Proving the ground-state spin of a linear bridge between formally e_g¹ and e_g² ions as the crystal field varies

The cluster has five orbitals and five electrons, with model parameters in eV:
- ion A: orbitals z² and x²−y² at ε = 1, with z² raised by 0.5; U = 6, J = 1
- ligand L: orbital z at ε = −4; U = 4
- ion B: orbitals z² and x²−y² at ε = −6, with x²−y² raised by 0.5; U = 6, J = 1
Each atom has Σ εᵢnᵢ + U Σ nᵢ↑nᵢ↓, plus Kanamori's (U − 5J/2)nᵢnⱼ − 2J Sᵢ·Sⱼ + J(c†ᵢ↑c†ᵢ↓cⱼ↓cⱼ↑ + h.c.) for each pair of its orbitals. The hopping −t Σσ (c†ᵢσ cⱼσ + h.c.) has t = 1.5 for A(z²)–L(z) and B(z²)–L(z).

Let H(λ) be this Hamiltonian with λ eV added to the levels of A(z²) and B(z²). E(S) is the finite model's lowest energy with five electrons and total spin S. Which spin is lowest at each point of 0.5 ≤ λ ≤ 4?

Lower bounds are rounded down (after a tiny safety margin that can shift even round values), intervals where the spin is proved are rounded inwards, and those that contain a crossing outwards. Percentages come from the printed intervals.

Values on a grid prove nothing in between, but each E is a minimum of functions linear in λ, and so is concave. It therefore lies above the chord through any two lower bounds, between their points, and below the straight line ⟨H(λ)⟩ of any one trial state, whose slope is that state's occupation of the raised orbitals. The lower bounds below come from verified Cholesky factorizations (the numbers of multiplets are 75 for S = 1/2 and 24 for S = 3/2; 0.2 s in all), and the lines from the lowest state at each point, rounded upwards.

λ | E(1/2) ≥ | line above E(1/2) | E(3/2) ≥ | line above E(3/2) | other spins ≥
0.5 | −12.1529 | −12.7383 + 1.171λ | −12.1700 | −12.7589 + 1.1781λ | −6.0001
1.2 | −11.3432 | −12.7154 + 1.1437λ | −11.3561 | −12.7343 + 1.1486λ | −4.6001
2 | −10.4386 | −12.6763 + 1.1189λ | −10.4482 | −12.6927 + 1.1224λ | −3.0001
2.5 | −9.8824 | −12.6479 + 1.1063λ | −9.8904 | −12.6628 + 1.109λ | −2.0001
2.6 | −9.7719 | −12.642 + 1.104λ | −9.7796 | −12.6566 + 1.1066λ | −1.8001
2.7 | −9.6616 | −12.6361 + 1.1018λ | −9.6691 | −12.6504 + 1.1043λ | −1.6001
2.74 | −9.6209 | −10.3272 + 0.2579λ | −9.6250 | −12.6479 + 1.1033λ | −1.5201
2.75 | −9.6183 | −10.3251 + 0.2571λ | −9.6139 | −12.6473 + 1.1031λ | −1.5001
4 | −9.3481 | −10.0749 + 0.1818λ | −8.2509 | −12.5678 + 1.0793λ | 0.9999

The lines above E(1/2) from λ = 2.75 and 4 meet at λ ≈ 3.3227, at a height of −9.4708. The nearest rival chord, under E(3/2), is at −8.9894 there and clears both ends too, so S = 1/2 on that whole interval. Between λ = 2.74 and 2.75, the chord under E(1/2) minus the line −12.6479 + 1.1033λ above E(3/2) goes from 0.003958 to −0.004475, which gives S = 3/2 from 2.74 up to 2.74469. Between λ = 2.75 and 2.74, the chord under E(3/2) minus the line −10.3251 + 0.2571λ above E(1/2) goes from 0.004175 to −0.004354, which gives S = 1/2 from 2.75 down to 2.74511. The points were chosen one at a time, each near the middle of a long stretch that was still open. Using every interval's chords and the lines from its two ends, they decide this much:

point added | proved | share of the range left open
0.5 and 4 | S = 3/2 on (0.5, 0.54); S = 1/2 on (2.84, 4) | 66%
2 | S = 3/2 on (0.5, 0.98) and (1.55, 2.01); S = 1/2 on (2.81, 4) | 39%
2.5 | S = 3/2 on (0.5, 0.98) and (1.55, 2.51); S = 1/2 on (2.8, 4) | 25%
1.2 | S = 3/2 on (0.5, 2.51); S = 1/2 on (2.8, 4) | 8.3%
2.6 | S = 3/2 on (0.5, 2.6); S = 1/2 on (2.8, 4) | 5.7%
2.7 | S = 3/2 on (0.5, 2.7); S = 1/2 on (2.8, 4) | 2.9%
2.75 | S = 3/2 on (0.5, 2.73); S = 1/2 on (2.746, 4) | 0.46%
2.74 | S = 3/2 on (0.5, 2.74469); S = 1/2 on (2.74511, 4) | 0.012%

The quartet and the doublet cross somewhere in 2.74469 ≤ λ ≤ 2.74511. At λ = 2.74 their lines' slopes are 1.1033 and 0.2579, so raising λ favours the doublet.